Ground-state bootstrap of coupled anharmonic modes

On the whole of ℝ², with ħ = 1, H = ½(p_x² + p_y²) + V and
  V = x² + 0.25x⁴ + 0.5y⁴ + 0.5xy².
Bound the ground energy E₀ on both sides.

Bounds, including derived ones, are rounded outwards (lower ones down, upper ones up). Widths and growth factors come from the printed numbers, and keep two significant digits.

The ground state is invariant under y → −y. The partial derivatives of V are
  V_x = x³ + 0.5y² + 2x
  V_y = 2y³ + xy
Stationarity, ⟨[H, O]⟩ = 0, gives
  O = xp_x: ⟨p_x²⟩ = ⟨x⁴⟩ + 0.5⟨xy²⟩ + 2⟨x²⟩
  O = yp_y: ⟨p_y²⟩ = 2⟨y⁴⟩ + ⟨xy²⟩
  O = p_x: ⟨x³⟩ + 0.5⟨y²⟩ + 2⟨x⟩ = 0
So E₀ = ⟨ε⟩, with ε = 0.75x⁴ + 1.5y⁴ + 1.25xy² + 2x².

Every state has ⟨O†O⟩ ≥ 0, and the ground state also has ⟨O†[H, O]⟩ ≥ 0, as O cannot lower its energy. For O = ∂_x + W, with a polynomial W, these are ⟨P⟩ ≥ 0 and ⟨N⟩ ≥ 0, where
  P = xV_x + W² − W_x, N = ½V_xx − 2WV_x + 0.5|∇W|², and likewise in the other variables.

From below:
  O = ∂_x + 1.5x − 0.1x² + 0.3y²: P₁ = 1.01x⁴ − 0.06x²y² + 0.09y⁴ − 0.3x³ + 1.4xy² + 4.25x² + 0.2x − 1.5
  O = ∂_y + y: P₂ = 2y⁴ + xy² + y² − 1
  ε − 0.5P₁ − 0.5P₂ = 0.245x⁴ + 0.03x²y² + 0.455y⁴ + 0.15x³ + 0.05xy² − 0.125x² − 0.5y² − 0.1x + 1.25
This equals 1.07 + vᵀGv, where the positive pivots of G's Gaussian elimination show that it is a sum of squares:
  v = (y², x², x, 1), G = [0.455, 0.015, 0.025, −0.25; 0.015, 0.245, 0.075, −0.09; 0.025, 0.075, 0.055, −0.05; −0.25, −0.09, −0.05, 0.18], pivots ≈ 0.46, 0.24, 0.031, 0.011
Hence E₀ ≥ 1.07.

From above:
  O = ∂_x + 1.8x: N₃ = −3.6x⁴ − 1.8xy² − 5.7x² + 2.62
  O = ∂_y + 2.1y: N₄ = −8.4y⁴ − 4.2xy² + 3y² + 0.5x + 2.205
  −ε − 0.31N₃ − 0.24N₄ − 0.04V_x = 0.366x⁴ + 0.516y⁴ − 0.04x³ + 0.316xy² − 0.233x² − 0.74y² − 0.2x − 1.3414
This equals −1.68 + vᵀGv:
  v = (y², x², x, 1), G = [0.516, 0, 0.158, −0.37; 0, 0.366, −0.02, −0.15; 0.158, −0.02, 0.067, −0.1; −0.37, −0.15, −0.1, 0.3386], pivots ≈ 0.52, 0.37, 0.018, 0.010
Hence E₀ ≤ 1.68.

Give weight 1 to x and y and weight 2 to each momentum. Both conditions, for all O up to a total weight, and stationarity, for products of two such O, form a semidefinite program in the moments. Its least and greatest ⟨H⟩ bound E₀, and its duals are checked exactly. The width between the bounds is relative to the zero-point energy, E₀ − min V ≈ 1.30.

constraints | free moments | lower | upper | width | seconds
⟨V⟩ with position moments only | 8 | −0.0001 | none | — | 0.02
weight 2, without ⟨O†[H, O]⟩ ≥ 0 | 7 | 1.10 | none | — | 0.03
weight 2 (8 operators) | 10 | 1.10 | 1.64 | 0.42 | 0.04
weight 3 (16 operators) | 20 | 1.3015 | 1.325 | 0.018 | 0.07
weight 4 (30 operators) | 30 | 1.3034529 | 1.30377 | 2.4×10⁻⁴ | 0.1
weight 5 (50 operators) | 48 | 1.30346144 | 1.30346198 | 4.2×10⁻⁷ | 0.5
weight 6 (80 operators) | 65 | 1.30346146 | 1.30346147 | 7.7×10⁻⁹ | 2

Trial states give E₀ ≤ 1.3070 (Hartree product) and E₀ ≤ 1.30346147 (44 oscillator states a variable). The bootstrap's upper bound passes the first at weight 4.

With constraints left out at weight 4, each bound's distance from the opposite end of the best interval, [1.30346146, 1.30346147], grows by the factor in brackets:

restriction | lower | upper
no product of two momenta | 1.303380 (×9.5) | 1.30383 (×1.2)
no O above weight 2 mixes variables | 1.303410 (×6.0) | 1.3051 (×5.3)
⟨O†O⟩ only without momenta | 1.18 (×14000) | 1.329 (×83)
⟨O†O⟩ only to weight 3 | 1.3021 (×160) | 1.3098 (×21)
no O of weight 4 acts on x | 1.30332 (×17) | 1.3061 (×8.6)

The same constraints bound other means. The further columns are uncertified.

mean of | certified at weight 4 | a loose optimum at weight 2, without ⟨O†[H, O]⟩ ≥ 0 | Hartree product state
x | [−0.06482, −0.06467] | −0.086 | −0.064
x² | [0.30156, 0.30162] | 0.33 | 0.30
y² | [0.36872, 0.36953] | 0.51 | 0.37
x²y² | [0.11383, 0.11413] | 0.17 | 0.11
x⁴ | [0.26142, 0.26155] | 0.12 | 0.26
p_x² | [0.84563, 0.84569] | 0.77 | 0.85

The covariance of x² and y² is in [0.00237, 0.00294], so they are correlated. O = y − 0.1xy − 0.07y³ has zero mean, ⟨O[H, O]⟩ ≤ 0.4398 and ⟨O²⟩ ≥ 0.328, so E₁ − E₀ ≤ 1.341 (diagonalization gives 1.336). The variance of x is at least 0.297, so the dipole sum rule makes its polarizability at least 4 × 0.297² ≥ 0.352.